Delsarte–Yudin and Cohn–Woo three-point bounds for 34 particles on the sphere S¹⁴ with the logarithmic repulsion −ln r

N = 34 classical particles lie on the unit sphere in ℝ¹⁵, and r is the chord between two. The energy E sums −ln r over all 561 pairs, and E₀ is its minimum.

Bounds are rounded outwards (lower ones down, upper ones up). The percentages that pairs and triples leave or close come from the printed bounds, and shares of the slack are rounded so that they add up.

With t = x·y = 1 − r²/2, a pair has f(t) = −½ ln(2 − 2t). The zonal polynomials of S¹⁴ are P₁ = t, P₂ = (15t² − 1)/14, P₃ = (17t³ − 3t)/14, P₄ = (323t⁴ − 102t² + 3)/224, … By the addition theorem, each structure factor S_k = 1 + (1/17) Σ_pairs P_k(t) is a sum of squares. For h = Σ c_k P_k,
E = 578 c₀ − 17 h(1) + Σ_pairs (f − h) + 17 Σ_(k≥1) c_k S_k,
so E₀ ≥ 578 c₀ − 17 h(1) if h ≤ f and c₁, c₂, … ≥ 0.

Where should h touch f? The uniform moments are ⟨t^j⟩ = 0, 1/15, 0, 1/85, … If S₁ to S_m vanished, a particle's 33 partners would have Σ t^j = 34⟨t^j⟩ − 1 = −1, 19/15, −1, −3/5, … up to j = m. Rule m, the Gauss or Radau quadrature for these sums, puts w partners at each root t of a polynomial. As f's derivatives are nonnegative, its Hermite interpolant there is an h ≤ f. Each has c_k ≥ 0, and proves E₀ ≥ 17 Σ w f. The last column is the rule's own 1 + Σ w P_(m+1)(t), which no real configuration can make negative. All entries are calculated from the unrounded t and w.
m | polynomial | t (w) | f(t) | lower bound | S_(m+1)
1 | 33t + 1 | −1/33 (33) | −0.3615 | −202.81 | −1.3
2 | (t + 1)(120t − 1) | −1 (1.26), 0.008 (31.74) | −0.6931, −0.3424 | −199.621 | −0.32
3 | 135t² + 105t − 2 | −0.796 (1.98), 0.019 (31.02) | −0.6395, −0.3372 | −199.337 | 2.0
At m = 4, the rule has a root outside (−1, 1). Rule 3 has S₅ = 0.65, S₆ = 1.1, S₇ = 0.87, S₈ = 1.1, S₉ = 1.0, and nothing negative up to k = 16, so by duality those degrees add nothing.

For an explicit h of degree 3, round the nodes to −0.8, −0.8, 0, 0 (doubled where h is tangent). Calculated unrounded and shown to 6 decimals, f's divided differences are
order 0: −0.640467, −0.640467, −0.346574, −0.346574
order 1: 0.277778, 0.367367, 0.5
order 2: 0.111986, 0.165792
order 3: 0.067257
h = −0.640467 + 0.277778(t + 0.8) + 0.111986(t + 0.8)² + 0.067257(t + 0.8)²t
= −0.346574 + 0.5t + 0.219597t² + 0.067257t³
= −0.331934 + 0.511869 P₁ + 0.204957 P₂ + 0.055388 P₃.
Here f − h = (t + 0.8)²t² f⁽⁴⁾(ξ)/24 ≥ 0, h(1) = 0.44028 and E₀ ≥ −199.35.

Could real particles follow rule 3? Call its shells A, B. The polynomials ℓ_a = Σ ℓ_ak P_k that are 1 on shell a and 0 on the others are 0.0228 − 1.227 P₁, 0.9772 + 1.227 P₁. Sums of their products would be uniform averages, so a pair in shell c, at t, would carry 34 Σ ℓ_ak ℓ_bk P_k(t)/n_k − ℓ_a(1)δ_bc − ℓ_b(1)δ_ac triangles with the other sides a and b, where n_k = 1, 15 counts harmonics. The table uses the unrounded t and ℓ.
ab on c | Gram determinant | count
AA on A | −1.913 | −0.292
AB on A | −0.245 | 1.272
BB on A | 0.365 | 29.748
AA on B | −0.245 | 0.081
AB on B | 0.365 | 1.899
BB on B | 0.999 | 28.121
The count is negative for AA on A. The count is positive, although a negative determinant forbids the triangle, for AB on A and AA on B. About one particle, each of its B partners would see others at azimuthal cosines −0.797 (×1.899), 0.018 (×28.121), so (from the unrounded values) their structure factors on S¹³ would start 0, 0, 0.05, 2, 0.68, 1.08.

For three distinct particles x, y, z let u = x·y, v = x·z, p = y·z − uv and q = (1 − u²)(1 − v²). The zonal polynomials of the azimuths about x become Q₀ = 1, Q₁ = p, Q₂ = (14p² − q)/13, Q₃ = (16p³ − 3pq)/13, Q₄ = (96p⁴ − 32p²q + q²)/65, Q₅ = (24p⁵ − 12p³q + pq²)/13, … Averaged over triples, M_k[i, j] = 32⟨u^i v^j Q_k⟩ + ⟨u^(i+j) (1 − u²)^k⟩ is positive semidefinite, by the same addition theorem, and the Gram determinant requires q ≥ p². A semidefinite program adds this up to total degree D, and interval arithmetic verifies its bound.
D | moments | nearest shells t (w) with w > 0.06, uncertified | lower bound | seconds
6 | 22 | −1 (0.4), −0.72 (1.7), 0.02 (30.8), 0.34 (0.1) | −199.299 | 0.3
8 | 40 | −1 (0.2), −0.86 (1.3), −0.15 (4.4), 0.03 (27), 0.45 (0.1) | −199.2165 | 0.5
10 | 66 | −1 (0.6), −0.8 (0.8), −0.3 (0.5), −0.01 (26.5), 0.16 (4.6) | −199.1980 | 0.6
12 | 101 | …, −0.96 (0.2), −0.77 (0.6), −0.07 (10.5), 0.04 (20.1), 0.27 (1) | −199.1894 | 0.8
14 | 146 | …, −0.8 (1), −0.28 (0.1), −0.02 (15.6), 0.02 (14.7), 0.3 (1) | −199.18784 | 5.5
16 | 203 | −1 (0.5), −0.8 (1), 0.0001 (30.4), 0.3 (1.1) | −199.18780 | 14

The best of 1000 numerical descents has, numerically, 3 kinds of site (20 + 10 + 4), with t from −1 to 0.133. Its verified energy gives −199.18780 ≤ E₀ ≤ −199.17894. Random positions average −184.05, so the correlation energy (the amount that the upper bound saves) is 15.13. Pairs alone leave 1.0% of the correlation energy. Triples close 24.0% of that at D = 6, 76.2% at D = 8, 87.9% at D = 10, 93.4% at D = 12, 94.4% at D = 14 and 94.4% at D = 16, leaving 0.059%.

At D = 8 the gain over pairs (uncertified) falls to 59% without M₀, 27% without M₁ and 54% without M₂. It stays above 95% without any one of q ≥ p², M₃ and M₄. At D = 16, S₁ to S₅ are 0, 0.0034, 0.00051, 2.2, 0.29 in the relaxed optimum (where 0 means under 10⁻⁴) and 0, 9.2×10⁻⁶, 0, 2.3, 0 in the trial. On the trial, the certificate's slack comes from penalized triangles (77%), M₃ (14%), M₀ (8%) and smaller terms (1%). No pair's slack can exceed the gap, so interval bounds on it show that a ground state has every r ≥ 0.36.